Four estimates tested against bounds for the quantum Fredrickson–Andersen model on an open chain of three sites

The bonds ⟨ij⟩ are 1–2, 2–3. Each site is 0 or 1 (excited, at energy δ), and at least one is excited. A site flips with amplitude −g times its number of excited neighbours. On which side of the lowest eigenvalue E₀ do the usual estimates from three moments of a state φ fall?
  (a) g = 1; δ = 3; φ is built from a configuration of lowest energy
  (b) g = 2 on site 2 and 3 elsewhere; δ = 3 on site 2 and 2 elsewhere; φ is built from a configuration of lowest energy
  (c) g = 1; δ = 1; φ is built from a configuration of lowest energy

Bounds are rounded outwards (lower ones down, upper ones up), while estimates and Ritz values are rounded to the nearest. Percentages come from the rounded numbers as printed.

(a) No off-diagonal element is positive, so by Perron–Frobenius some ground state is nonnegative and has every symmetry. Up to the site permutation (1 3), the amplitudes (with their weights) are ψ₁ on 100 (2), ψ₂ on 010 (1), ψ₃ on 110 (2), ψ₄ on 101 (1), ψ₅ on 111 (1). The weight w counts the configurations that share an amplitude. H is symmetric for the squared norm Σ wψ², and ⟨H⟩ = Σ wψ(Hψ)/Σ wψ². On the amplitudes, H acts as
  (Hψ)₁ = 3ψ₁ − ψ₃
  (Hψ)₂ = 3ψ₂ − 2ψ₃
  (Hψ)₃ = −ψ₁ − ψ₂ + 6ψ₃ − ψ₅
  (Hψ)₄ = 6ψ₄ − 2ψ₅
  (Hψ)₅ = −2ψ₃ − 2ψ₄ + 9ψ₅

φ = (1, 0, 0, 0, 0) has Hφ = (3, 0, −1, 0, 0) and H²φ = (10, 2, −9, 0, 2). Its means of H, H² and H³ are 6/2, 20/2, 78/2, so its energy is η = 3, with variance σ² = 1 and third central moment κ = 3. In the span of φ and Hφ, the Ritz values are η + y ± √(y² + σ²) with y = κ/(2σ²), here 9/2 ± √(9/4 + 1) ≈ 2.697, 6.303, and φ's squared overlap with the lower state is p = [1 + y/√(y² + σ²)]/2 ≈ 0.916.

For any positive ψ, the lowest level is a weighted average of the entry-by-entry ratios Hψ/ψ, as the overlap of ψ with that nonnegative ground state shows. So the least ratio is a lower bound (Barta), while ⟨H⟩ is an upper bound. ψ = (29, 58, 25, 5, 9) gives Hψ = (62, 124, 54, 12, 21), with ratios of about 2.14, 2.14, 2.16, 2.4, 2.33. The least gives E₀ ≥ 62/29 ≥ 2.1379, and ⟨H⟩ = (3596 + 7192 + 2700 + 60 + 189)/(1682 + 3364 + 1250 + 25 + 81) = 4579/2134 ≤ 2.1458.

Hence 2.1379 ≤ E₀ ≤ 2.1458, a gap of 0.92% of the trial energy's depth below the best unsymmetrized configuration (at 3). Numerically (uncertified) E₀ ≈ 2.14547, so the lower bound has 96% of the slack.

Set against that enclosure, the estimates from φ (with the Ritz values and p unrounded) are
  Weinstein, η − σ: 2.000, below E₀
  Temple, η − σ²/(β − η) with the upper Ritz value for β: 2.697, above E₀
  Davidson, which multiplies the lower Ritz value's gain on η by 2 − p: 2.672, above E₀
  connected moments, η − σ⁴/κ: 2.667, above E₀
Temple's formula has returned the lower Ritz value, an upper bound: it needs a β that is at most the second level.

(b) Now
  (Hψ)₁ = 2ψ₁ − 2ψ₃
  (Hψ)₂ = 3ψ₂ − 6ψ₃
  (Hψ)₃ = −2ψ₁ − 3ψ₂ + 5ψ₃ − 3ψ₅
  (Hψ)₄ = 4ψ₄ − 4ψ₅
  (Hψ)₅ = −6ψ₃ − 4ψ₄ + 7ψ₅

φ = (1, 0, 0, 0, 0) has Hφ = (2, 0, −2, 0, 0) and H²φ = (8, 12, −14, 0, 12). Its means of H, H² and H³ are 4/2, 16/2, 88/2, so η = 2, with σ² = 4 and κ = 12. The Ritz values are 7/2 ± √(9/4 + 4) ≈ 1.000, 6.000, and p ≈ 0.800.

ψ = (12, 29, 25, 15, 23) gives Hψ = (−26, −63, −55, −32, −49), with ratios of about −2.17, −2.17, −2.2, −2.13, −2.13. The least gives E₀ ≥ −11/5 = −2.2, and ⟨H⟩ = (−624 − 1827 − 2750 − 480 − 1127)/(288 + 841 + 1250 + 225 + 529) = −6808/3133 ≤ −2.1729.

Hence −2.2 ≤ E₀ ≤ −2.1729, a gap of 0.65% of the trial energy's depth below the best unsymmetrized configuration (at 2). Numerically E₀ ≈ −2.1731, so the lower bound has over 99% of the slack.

Set against that enclosure, the estimates from φ (with the Ritz values and p unrounded) are
  Weinstein: 0.000, above E₀
  Temple: 1.000, above E₀
  Davidson: 0.800, above E₀
  connected moments: 0.667, above E₀
Weinstein's interval η ± σ always holds some level, but here not the lowest.

(c) Now
  (Hψ)₁ = ψ₁ − ψ₃
  (Hψ)₂ = ψ₂ − 2ψ₃
  (Hψ)₃ = −ψ₁ − ψ₂ + 2ψ₃ − ψ₅
  (Hψ)₄ = 2ψ₄ − 2ψ₅
  (Hψ)₅ = −2ψ₃ − 2ψ₄ + 3ψ₅

φ = (1, 0, 0, 0, 0) has Hφ = (1, 0, −1, 0, 0) and H²φ = (2, 2, −3, 0, 2). Its means of H, H² and H³ are 2/2, 4/2, 10/2, so η = 1, with σ² = 1 and κ = 1. The Ritz values are 3/2 ± √(1/4 + 1) ≈ 0.382, 2.618, and p ≈ 0.724.

ψ = (29, 58, 49, 34, 45) gives Hψ = (−20, −40, −34, −22, −31), with ratios of about −0.69, −0.69, −0.69, −0.65, −0.69. The least gives E₀ ≥ −34/49 ≥ −0.6939, and ⟨H⟩ = (−1160 − 2320 − 3332 − 748 − 1395)/(1682 + 3364 + 4802 + 1156 + 2025) = −2985/4343 ≤ −0.6873.

Hence −0.6939 ≤ E₀ ≤ −0.6873, a gap of 0.39% of the trial energy's depth below the best unsymmetrized configuration (at 1). Numerically E₀ ≈ −0.68740, so the lower bound has 98% of the slack.

Set against that enclosure, the estimates from φ (with the Ritz values and p unrounded) are
  Weinstein: 0.000, above E₀
  Temple: 0.382, above E₀
  Davidson: 0.211, above E₀
  connected moments: 0.000, above E₀